N-representability conditions along a potential curve: starting from 6 electrons in 6 orbitals of methylgermane

We compare three geometries.
A. Methylgermane (CH₆Ge, SMILES C[GeH3]). Bond lengths in Å: C–Ge 1.96; C–H5 1.09; Ge–H8 1.49.
B. Methylgermane, with its C–H5 bond stretched from 1.09 to 1.65 Å. Bond lengths in Å: C–Ge 1.96; Ge–H8 1.49.
C. Methylgermane, with its C–H5 bond stretched from 1.09 to 2.30 Å. Bond lengths in Å: C–Ge 1.96; Ge–H8 1.49.

We keep 6 electrons in 6 localized RHF/def2-SVP orbitals, and freeze the other 38. Filled in the mean field: 1 = σ(C–Ge), 2 = σ(Ge–H8), 3 = σ(C–H5). Empty: 4 = σ*(C–H5), 5 = σ*(C–Ge), 6 = σ*(Ge–H8).

H = Σ h_pq E_pq + ½ Σ (pq|rs)(E_pq E_rs − δ_qr E_ps), where E_pq = a_p†a_q + b_p†b_q, and a and b annihilate up and down electrons. Our bounds are for this finite model, defined by these rounded integrals, with h_pq = h_qp, (pq|rs) = (qp|rs) = (rs|pq) and all others zero. Repulsion integrals under 15 were replaced by their mean field. All energies are in millihartree. H leaves out the nuclear repulsion and the frozen electrons' energy, which change with the geometry, so only the gaps can be compared between geometries. Each integral is given at A/B/C.
h11 = −2436/−2386/−2330, h22 = −2019/−2004/−1987, h33 = −2486/−1994/−1676, h44 = −1624/−1706/−1661, h55 = −1690/−1603/−1539, h66 = −1404/−1386/−1366, h12 = −64/−64/−63, h13 = −141/−91/−45, h14 = −49/−45/−32, h15 = −195/−147/−115, h16 = −65/−65/−64, h23 = −8/−4/−1, h25 = 102/95/61, h26 = −27/−22/8, h34 = −155/−211/−240, h35 = −38/0/0, h36 = 16/0/0, h45 = −31/−34/−42, h46 = −24/−20/−21, h56 = 141/111/96
(11|11) = 575/591/599, (11|22) = 261/262/261, (11|33) = 393/344/301, (11|44) = 400/380/373, (11|55) = 459/459/454, (11|66) = 286/287/285, (22|22) = 577/578/578, (22|33) = 186/177/165, (22|44) = 183/177/173, (22|55) = 282/285/289, (22|66) = 482/483/484, (33|33) = 686/510/411, (33|44) = 628/508/422, (33|55) = 344/291/249, (33|66) = 200/187/174, (44|44) = 629/548/483, (44|55) = 352/322/304, (44|66) = 198/191/186, (55|55) = 415/409/402, (55|66) = 295/298/300, (66|66) = 448/450/451
(13|13) = 19/18/18, (14|14) = 20/22/25, (15|15) = 104/103/100, (25|25) = 15/16/17, (26|26) = 112/112/112, (34|34) = 151/156/158, (45|45) = 16/0/0, (56|56) = 19/20/21
(11|13) = 22/0/0, (11|15) = 75/83/88, (11|25) = −30/−30/−30, (11|26) = 40/40/40, (11|34) = 86/105/122, (11|35) = 19/0/0, (11|56) = −28/−32/−36, (22|15) = −44/−42/−41, (22|16) = 33/32/32, (22|26) = −89/−88/−88, (22|34) = 0/17/23, (22|56) = −15/0/0, (33|13) = 20/28/21, (33|14) = 24/22/16, (33|15) = 104/74/54, (33|25) = −21/−17/0, (33|26) = 18/15/0, (33|34) = 0/−15/−30, (33|36) = −16/0/0, (33|56) = −25/−21/−17, (44|13) = 0/22/18, (44|14) = 16/18/15, (44|15) = 112/99/92, (44|25) = −21/−19/−17, (44|26) = 18/17/16, (44|34) = 0/0/24, (44|56) = −24/−23/−23, (55|15) = 51/48/43, (55|25) = −16/0/0, (55|26) = 36/37/37, (55|34) = 75/85/91, (55|56) = −15/−16/−16, (66|15) = −41/−38/−37, (66|16) = 21/22/23, (66|26) = −67/−67/−68, (66|34) = 18/24/31
(13|14) = 16/19/20, (14|45) = 16/16/16, (15|16) = 0/0/−16, (15|34) = 44/46/47, (25|56) = 0/15/15

We want one set of conditions that bounds the energy E of the lowest singlet well at all three geometries. Which are needed where? The variational 2-RDM (two-electron reduced density matrix) lower bound, or bootstrap, is a semidefinite program. Its unknowns are the one- and two-body moments (expectation values), and it minimizes ⟨H⟩ under conditions that the true state meets. The moments that it finds, the minimizer, need not be those of any state. They can be taken real, and averaged over spin rotations. We start with the sum rules ⟨N⟩ = 6, ⟨E_pq N⟩ = 6⟨E_pq⟩ and ⟨S²⟩ = 0, and with ⟨O†O⟩ ≥ 0 for every O that removes two electrons (the P condition), adds two (Q) or moves one (G). At each step we try further conditions, going on to larger ones, up to a limit, if none gains much. We shortlist them by their results, and from that list keep the cheapest that lowers the largest gap at least two thirds as much as the best.

For orbital 1, say, α1 = a1†a1, β1 = b1†b1, α1′ = 1 − α1, n1 = E11, m1 = 2 − n1, S1 is its spin, and z1, s1 and d1 project on zero, single and double occupation. Numbers are computed in floating point unless they are called proved. Proved bounds are rounded outwards. Unproved energies and gains can be off by 1 in their last digit, as we round them so that they add up. Working uses the printed numbers, an expectation value given without working uses the unrounded moments, and a 0 may be a small number rounded.

The upper bounds come from trial states. Their main configurations are given as the number of electrons in each orbital, with their weights rounded down.
At A, the lowest singlet eigenvector is at −8758.046, with 222000 97.5%, 202002 0.77%, 220200 0.74%, 022020 0.67%, 121110 0.19%.
At B, the lowest singlet eigenvector is at −8047.019, with 222000 94.6%, 220200 3.5%, 202002 0.75%, 022020 0.58%, 121110 0.28%, 020220 0.03%.
At C, the lowest singlet eigenvector is at −7605.105, with 222000 86.9%, 220200 10.6%, 202002 0.69%, 022020 0.50%, 221100 0.47%, 121110 0.27%.

Step 1. P, Q and G leave gaps of 1.004, 1.544 and 4.267.

We look at A. We show a few of the moments, rounded, in units of 10⁻⁵. We mostly pick ones that differ a lot from the trial state's, or that a test below depends on.
moment | meaning | trial state | minimizer
d4 | σ*(C–H5) doubly occupied | 779 | 833
m1m2 | holes in σ(C–Ge) times holes in σ(Ge–H8) | 36 | 2638
m1n6 | holes in σ(C–Ge) times electrons in σ*(Ge–H8) | 38 | 2521
m2n5 | holes in σ(Ge–H8) times electrons in σ*(C–Ge) | 67 | 2622
S3·S4 | spin correlation of σ(C–H5) and σ*(C–H5) | −145 | −134
E41² | a pair from σ(C–Ge) to σ*(C–H5) | −1778 | −4704
E51² | a pair from σ(C–Ge) to σ*(C–Ge) | −16484 | −16919
Against the trial state, the minimizer changes the terms of H that move no electrons by +1.25. Among the others, it saves most on moving a pair from σ(C–Ge) to σ*(C–H5) (−0.59), then a pair from σ(C–Ge) to σ*(C–Ge) (−0.45), then two electrons from σ(C–Ge) and σ(C–H5) to σ*(C–H5) and σ*(C–Ge) (−0.43).
With K = n4 + n5 + n6 electrons excited, ⟨K(K − 1)⟩/⟨K⟩ would be 1 for double excitations alone. It is 1.03 in the trial state and 2.49 in the minimizer, whose excitations come in larger bunches.

To find the numbered tests, we scan thousands of simple inequalities at the minimizer, and pick a few that it breaks, favouring short ones with a large estimated gain.

(1) X = α3′ + β4 − α4 takes integer values, so X(X − 1) ≥ 0.
⟨½X(X − 1)⟩ = ⟨α4 − α3′α4 + α3′β4 − α4β4⟩ = 909 − 896 + 806 − 833 = −14, which is impossible. The trial state gives 1.2.

We look at B. The unit is now 10⁻⁴.
moment | meaning | trial state | minimizer
m1m2 | holes in σ(C–Ge) times holes in σ(Ge–H8) | 4 | 239
m1m3 | holes in σ(C–Ge) times holes in σ(C–H5) | 45 | 129
m1n5 | holes in σ(C–Ge) times electrons in σ*(C–Ge) | 281 | 329
m2n5 | holes in σ(Ge–H8) times electrons in σ*(C–Ge) | 7 | 243
E41E53 | electrons from σ(C–Ge) to σ*(C–H5) and from σ(C–H5) to σ*(C–Ge) | 552 | 736
Against the trial state, the minimizer changes the terms of H that move no electrons by +2.00. Among the others, it saves most on moving two electrons from σ(C–Ge) and σ(C–H5) to σ*(C–H5) and σ*(C–Ge) (−1.15), then a pair from σ(C–Ge) to σ*(C–H5) (−0.80), then a pair from σ(C–Ge) to σ*(C–Ge) (−0.68).
⟨K(K − 1)⟩/⟨K⟩ is 1.63, against 1.05 in the trial state.

(2) X = β3′ + α5 − α1′ takes integer values, so X(X − 1) ≥ 0.
⟨½X(X − 1)⟩ = ⟨α1′ − α1′β3′ − α1′α5 + β3′α5⟩ = 92 − 32 − 90 + 17 = −13, which is impossible. The trial state gives 2.7. Mixing in 13/15.7 ≈ 83% of the trial state would repair it, so alone it can close at most that much of the gap.

We look at C.
moment | meaning | trial state | minimizer
z1 | σ(C–Ge) empty | 65 | 91
m1m2 | holes in σ(C–Ge) times holes in σ(Ge–H8) | 4 | 333
m1n4 | holes in σ(C–Ge) times electrons in σ*(C–H5) | 84 | 266
m2n5 | holes in σ(Ge–H8) times electrons in σ*(C–Ge) | 10 | 327
E51E43 | electrons from σ(C–Ge) to σ*(C–Ge) and from σ(C–H5) to σ*(C–H5) | −986 | −1218
Against the trial state, the minimizer changes the terms of H that move no electrons by +5.49. Among the others, it saves most on moving two electrons from σ(C–Ge) and σ(C–H5) to σ*(C–H5) and σ*(C–Ge) (−2.18), then an electron from σ(Ge–H8) to σ*(C–Ge) (−2.17), then a pair from σ(C–Ge) to σ*(C–Ge) (−1.68).
⟨K(K − 1)⟩/⟨K⟩ is 1.55, against 1.05 in the trial state.

(3) W = 3 S1·S5 − S1·S4 vanishes unless σ(C–Ge) has an unpaired electron. If only orbital 5 has one too, W ≥ −9/4, and if only 4 has, W ≥ −¼. If both have, W is ½ in the quartet and −½ ± ½√13 in the doublets. So, rounding down, W ≥ −(19/8) s1.
⟨(19/8) s1 + 3 S1·S5 − S1·S4⟩ = (19/8)(39) + 3(−34) − 12 ≈ −21.4, which is impossible. The trial state gives 6.7. So alone it can close at most 21.4/28.1 ≈ 76% of the gap.

Erdahl's T1 condition is ⟨O†O + OO†⟩ ≥ 0 for any sum O of products of three annihilators. The three-body terms cancel.
(4) This tests the amplitude for moving an electron from σ(Ge–H8) to σ*(C–Ge) with the T1 operators u = a1a4a5 and v = a1a2a4, writing (u,v) for ⟨u†v + vu†⟩.
(u,u) = ⟨α1α4α5 + α1′α4′α5′⟩ = ⟨α1′ − α1′α4 − α1′α5 + α4α5⟩ = 110 − 62 − 109 + 57 = −4, which is already impossible
(v,v) = ⟨α1α2α4 + α1′α2′α4′⟩ = ⟨α4 + α1′α2′ − α1′α4 − α2′α4⟩ = 1171 + 84 − 62 − 65 = 1128
(u,v) = ⟨a5†a2α1′ − a5†a2α4⟩ = −2 − 190 = −192
For O = 7u + v, (O,O) = 49(−4) + 1128 + 14(−192) = −1756, which is impossible. The trial state gives 753. So alone it can close at most 1756/2509 ≈ 70% of the gap.

T2 is like T1, but for products of a creator followed by two annihilators. T2′ extends T2 by letting each of its two squares add its own single annihilators, on any of the same orbitals, to O. Braces limit O to some orbitals. Three sets in braces give the orbitals for each of O's three factors. Doublet or quartet limits O to that spin. We can ask that a few orbitals have a positive reduced density matrix, with only the electron numbers and spins that the other orbitals can complete. Its higher moments are new unknowns, shared with any other condition on those orbitals.
A condition's cost is its number of Lagrange multipliers: one for an equation or inequality, and r(r + 1)/2 for each spin block with r rows, which makes 2034 for P, Q and G. Its gain is the rise in the bound when we add it and solve again.
To search for good orbitals for a type of condition, we estimate the gains of many choices at one geometry, solve with up to three of the most promising, and list the best at that geometry. Other candidates may just take the orbitals of a numbered test. In all we solve with 20 conditions, and list 13.
condition | cost | gain at A | gain at B | gain at C | largest gap
(1) alone | 1 | 0.027 | 0.007 | 0.000 | 4.267
(2) alone | 1 | 0.000 | 0.036 | 0.000 | 4.267
(3) alone | 1 | 0.000 | 0.000 | 0.055 | 4.212
(4) alone | 1 | 0.000 | 0.043 | 0.357 | 3.910
(1) for every choice of orbitals | 30 | 0.027 | 0.008 | 0.048 | 4.219
T1 on {1,2,5} | 37 | 0.060 | 0.048 | 0.371 | 3.896
(2) for every choice of orbitals | 60 | 0.016 | 0.044 | 0.056 | 4.211
T2 on {1,3,4}†{1,5}{1,5} | 84 | 0.146 | 0.254 | 0.211 | 4.056
density matrix of {2,5,6} | 105 | 0.378 | 0.323 | 1.784 | 2.483
(3) for every choice of orbitals | 120 | 0.020 | 0.008 | 0.055 | 4.212
quartet T2 on {1,2,5}†{2,4,5}{3,4,5} | 171 | 0.060 | 0.113 | 1.223 | 3.044
density matrices of {2,3,5} and {2,4,5} | 210 | 0.004 | 0.024 | 1.064 | 3.203
T2′ on {1,2,5}†{2,6}{2,6} | 216 | 0.140 | 0.093 | 0.459 | 3.808
We keep the density matrix of {2,5,6}, and the gaps become 0.626, 1.221 and 2.483.

Step 2. The largest gap is at C.
moment | meaning | trial state | minimizer
z1 | σ(C–Ge) empty | 65 | 82
m1m3 | holes in σ(C–Ge) times holes in σ(C–H5) | 76 | 213
m1n4 | holes in σ(C–Ge) times electrons in σ*(C–H5) | 84 | 235
S1·S5 | spin correlation of σ(C–Ge) and σ*(C–Ge) | −28 | −36
E51E43 | electrons from σ(C–Ge) to σ*(C–Ge) and from σ(C–H5) to σ*(C–H5) | −986 | −1198

(5) The spin of σ*(C–Ge) can couple to σ(C–Ge) only while that holds one electron, and S1·S5 is −¾ in a singlet and ¼ in a triplet. So S1·S5 ≥ −¾ s1.
⟨¾ s1 + S1·S5⟩ = ¾(44) + (−36) = −3, which is impossible. The trial state gives 1. So alone it can close at most 3/4 ≈ 75% of the gap.

(6) W = 8 S1·S5 + 3 S1·S3 vanishes unless σ(C–Ge) has an unpaired electron. If only orbital 5 has one too, W ≥ −6, and if only 3 has, W ≥ −9/4. If both have, W is 11/4 in the quartet and −25/4 or ¾ in the doublets. So W ≥ −(25/4) s1.
⟨(25/4) s1 + 8 S1·S5 + 3 S1·S3⟩ = (25/4)(44) + 8(−36) + 3(−14) = −55, which is impossible. The trial state gives 13.8.

We solve with 22 conditions, and list 11.
condition | cost | gain at A | gain at B | gain at C | largest gap
(5) alone | 1 | 0.000 | 0.002 | 0.014 | 2.469
(5) for every choice of orbitals | 30 | 0.020 | 0.004 | 0.014 | 2.469
T1 on {1,3,4} | 37 | 0.153 | 0.228 | 0.172 | 2.311
quartet T2 on {1,3,4} | 45 | 0.116 | 0.155 | 0.165 | 2.318
T2 on {1,5,6}†{3}{3,4} | 51 | 0.154 | 0.174 | 0.248 | 2.235
T2′ on {1,3}†{1}{5} | 58 | 0.002 | 0.081 | 0.053 | 2.430
density matrix of {1,3,5} | 105 | 0.250 | 0.370 | 0.235 | 2.248
density matrices of {1,3,5} and {1,4,5} | 210 | 0.260 | 0.410 | 0.267 | 2.216
T1 on {1,3,4,5} | 220 | 0.358 | 0.690 | 0.867 | 1.616
T1 on {1,3,4}{1,3,4}{2,3,4,5} | 379 | 0.364 | 0.750 | 1.066 | 1.417
T2′ on {3,4}†{1,5}{1,3,4} | 520 | 0.267 | 0.530 | 0.618 | 1.865
We keep T1 on {1,3,4,5}, and the gaps become 0.268, 0.531 and 1.616.

Step 3. The largest gap is at C.
moment | meaning | trial state | minimizer
m1n6 | holes in σ(C–Ge) times electrons in σ*(Ge–H8) | 11 | 72
m2n4 | holes in σ(Ge–H8) times electrons in σ*(C–H5) | 42 | 134
m3n4 | holes in σ(C–H5) times electrons in σ*(C–H5) | 4454 | 4513
n4n6 | electrons in σ*(C–H5) times electrons in σ*(Ge–H8) | 39 | 126
E51E43 | electrons from σ(C–Ge) to σ*(C–Ge) and from σ(C–H5) to σ*(C–H5) | −986 | −1083

(7) This tests the amplitude for moving an electron from σ(C–Ge) to σ(Ge–H8) with the T1 operators u = a1a3a4 and v = a2a3a4.
(u,u) = ⟨α1α3α4 + α1′α3′α4′⟩ = ⟨α4 + α1′α3′ − α1′α4 − α3′α4⟩ = 1154 + 21 − 28 − 1147 = 0
(v,v) = ⟨α2α3α4 + α2′α3′α4′⟩ = ⟨α4 + α2′α3′ − α2′α4 − α3′α4⟩ = 1154 + 19 − 34 − 1147 = −8, which is already impossible
(u,v) = ⟨−a2†a1α3′ + a2†a1α4⟩ = −(−1) + 8 = 9
For O = u − v, (O,O) = 0 + (−8) − 2(9) = −26, which is impossible. The trial state gives 1.8.

(8) X = α5 + α6 − α1′ takes integer values, so X(X − 1) ≥ 0.
⟨½X(X − 1)⟩ = ⟨α1′ − α1′α5 − α1′α6 + α5α6⟩ = 95 − 90 − 17 + 4 = −8, which is impossible. The trial state gives 2. So alone it can close at most 8/10 ≈ 80% of the gap.

We solve with 23 conditions, and list 11. From a long list like this one we also drop some at random, but never the best of all at that geometry.
condition | cost | gain at A | gain at B | gain at C | largest gap
(7) alone | 1 | 0.022 | 0.065 | 0.137 | 1.479
(8) alone | 1 | 0.015 | 0.028 | 0.040 | 1.576
(7) with any coefficients | 3 | 0.023 | 0.066 | 0.143 | 1.473
T2 on {2}†{5}{1,2} | 13 | 0.013 | 0.039 | 0.078 | 1.538
T1 on {1,5,6} | 37 | 0.015 | 0.032 | 0.048 | 1.568
density matrix of {1,5,6} | 105 | 0.019 | 0.040 | 0.104 | 1.512
density matrix of {1,2,5} | 105 | 0.036 | 0.096 | 0.230 | 1.386
T2 on {2,5}†{1,5}{1,2,3} | 308 | 0.031 | 0.082 | 0.110 | 1.506
density matrices of {1,2,5}, {1,2,6}, {1,5,6} and {3,4,6} | 420 | 0.082 | 0.151 | 0.345 | 1.271
T1 on {1,2,4,5,6} | 875 | 0.091 | 0.182 | 0.505 | 1.111
quartet T2 on {1,2,3,4,5}†{1,3,5,6}{2,3,5,6} | 1275 | 0.086 | 0.160 | 0.523 | 1.093
We keep T1 on {1,2,4,5,6}, and the gaps become 0.177, 0.349 and 1.111.

Step 4. The largest gap is at C.
moment | meaning | trial state | minimizer
m2m3 | holes in σ(Ge–H8) times holes in σ(C–H5) | 42 | 84
m2n4 | holes in σ(Ge–H8) times electrons in σ*(C–H5) | 42 | 98
n4n6 | electrons in σ*(C–H5) times electrons in σ*(Ge–H8) | 39 | 83
E43² | a pair from σ(C–H5) to σ*(C–H5) | −6181 | −6222
E51E43 | electrons from σ(C–Ge) to σ*(C–Ge) and from σ(C–H5) to σ*(C–H5) | −986 | −1076

We solve with 15 conditions, and list 8.
condition | cost | gain at A | gain at B | gain at C | largest gap
density matrix of {1,2,5} | 105 | 0.003 | 0.004 | 0.043 | 1.068
T2′ on {1,2,3}†{4}{2,4,5} | 346 | 0.000 | 0.019 | 0.010 | 1.101
density matrices of {1,2,5}, {1,2,6}, {1,5,6} and {3,4,6} | 420 | 0.015 | 0.018 | 0.090 | 1.021
density matrix of {1,3,4,5} | 860 | 0.059 | 0.167 | 0.366 | 0.745
T2′ on {1,3,4,5}†{1,3,4}{1,3,4} | 1068 | 0.017 | 0.091 | 0.165 | 0.946
quartet T2 on {1,3,4,5,6}†{1,3,4,5}{2,3,4,5} | 1275 | 0.038 | 0.057 | 0.098 | 1.013
density matrices of {1,2,5,6} and {1,3,4,5} | 1720 | 0.080 | 0.208 | 0.592 | 0.519
all of T1 | 2695 | 0.053 | 0.090 | 0.256 | 0.855
We keep the density matrices of {1,2,5,6} and {1,3,4,5}, and the gaps become 0.097, 0.141 and 0.519.

Step 5. The largest gap is at C.
moment | meaning | trial state | minimizer
m2m3 | holes in σ(Ge–H8) times holes in σ(C–H5) | 42 | 82
m3n6 | holes in σ(C–H5) times electrons in σ*(Ge–H8) | 40 | 83
n4n6 | electrons in σ*(C–H5) times electrons in σ*(Ge–H8) | 39 | 81
E52 | an electron from σ(Ge–H8) to σ*(C–Ge) | 93 | 80
E43² | a pair from σ(C–H5) to σ*(C–H5) | −6181 | −6200

We solve with 14 conditions, and list 7.
condition | cost | gain at A | gain at B | gain at C | largest gap
density matrices of {1,2,3}, {1,2,4}, {2,4,6} and {3,4,6} | 420 | 0.013 | 0.016 | 0.039 | 0.480
quartet T2 on {1,4,5,6}†{2,3,4,6}{3,4,5,6} | 820 | 0.002 | 0.001 | 0.008 | 0.511
density matrix of {2,3,4,6} | 860 | 0.041 | 0.043 | 0.122 | 0.397
all of T1 | 2695 | 0.015 | 0.021 | 0.071 | 0.448
T2′ on {2,3,4,5,6}†{2,6}{2,3,4,6} | 2810 | 0.002 | 0.021 | 0.060 | 0.459
T2′ on {2,3,4,6} | 2928 | 0.003 | 0.020 | 0.061 | 0.458
T2′ on {3,4,5,6}†{3,4,6}{1,2,3,5} | 6450 | 0.030 | 0.054 | 0.222 | 0.297
We keep T2′ on {3,4,5,6}†{3,4,6}{1,2,3,5}, and the gaps become 0.067, 0.087 and 0.297.

The non-parallelity error, the largest gap less the smallest, has gone from 3.263 to 0.230. For comparison, P, Q and G would leave 0.204, 0.321 and 0.990 with all of T1 at a cost of 2695, or 0.003, 0.012 and 0.033 with all of T2′ at a cost of 30201.

For the conditions that we kept, the Lagrange multipliers write H as a constant plus terms with nonnegative expectation values (a sum-of-squares certificate, too long to print). Rounding them and the trial states, checking in exact arithmetic and rounding the result outwards proves −8758.114 ≤ E(A) ≤ −8758.045, −8047.107 ≤ E(B) ≤ −8047.018 and −7605.403 ≤ E(C) ≤ −7605.105.
Evaluating the certificate in the trial state shows where the remaining gap at C is, rounded so as to add up: 0.005 in P, 0.007 in Q, 0.079 in G, 0.004 in the density matrix of {2,5,6}, 0.029 in T1 on {1,2,4,5,6}, 0.098 in the density matrices of {1,2,5,6} and {1,3,4,5} and 0.075 in T2′ on {3,4,5,6}†{3,4,6}{1,2,3,5}. The other condition has under 0.001.